Diamagnetism and the Landau bound combined

A particle in the plane has H = Π² + V, where Π = p − A and ħ = 2m = 1. The field curl A is B = r² + 6, and V = 4r⁴ − r². Enclose its lowest energy E₀ over all angular momenta.

Bounds are rounded outwards (lower ones down, upper ones up). Gaps and percentages come from the rounded numbers as printed.

As [Π₁, Π₂] = iB, Π² − B is a square. By the diamagnetic inequality also Π² ≥ div W − W² for any radial field W, with div W = W′ + W/r. Mixing them in shares θ and 1 − θ gives H ≥ U = V + θB + (1 − θ)(div W − W²).

θ = 1 has U = 4r⁴ + 6, and so E₀ ≥ 6.

θ = 0 with W = r²/2 + 3r/2 has
  U = 4r⁴ − r² + (−r⁴/4 − 3r³/2 − 9r²/4 + 3r/2 + 3) = 15r⁴/4 − 3r³/2 − 13r²/4 + 3r/2 + 3
  U − 14/5 = 15r⁴/4 − 3r³/2 − 13r²/4 + 3r/2 + 1/5 = r(r − 7/10)²(15r/4 + 15/4) + (13/80)(r − 27/26)² + 103/4160 ≥ 0
so E₀ ≥ 14/5 = 2.8.

θ = 9/10 with W = 2r² + 4r has
  U = 4r⁴ − r² + (9/10)(r² + 6) + (1/10)(−4r⁴ − 16r³ − 16r² + 6r + 8) = 18r⁴/5 − 8r³/5 − 17r²/10 + 3r/5 + 31/5
  U − 303/50 = 18r⁴/5 − 8r³/5 − 17r²/10 + 3r/5 + 7/50 = (r − 3/5)²(18r²/5 + 68r/25 + 307/1750) + (81/875)(r − 41/45)² ≥ 0
so E₀ ≥ 303/50 = 6.06.

Upper bound. Take A azimuthal, of size r³/4 + 3r. Radial states see the potential r⁶/16 + 11r⁴/2 + 8r². The state ψ = e^(−ar²/2) has ⟨rⁿ⁺²⟩/⟨rⁿ⟩ = (n + 2)/(2a), and kinetic energy a. So ⟨H⟩ = a + 3/(8a³) + 11/a² + 8/a, which has a minimum near a = 3.74, and a = 11/3 gives E₀ ≤ 11/3 + 81/10648 + 9/11 + 24/11 < 6.675.

So 6.060 ≤ E₀ ≤ 6.675, a gap of 9.7% of ⟨Π²⟩ (6.37). Numerically (uncertified) E₀ ≈ 6.6545. On the same scale the lower bounds 6.000, 2.800 and 6.060 miss it by 10%, 61% and 9.3%, and the upper by 0.32%.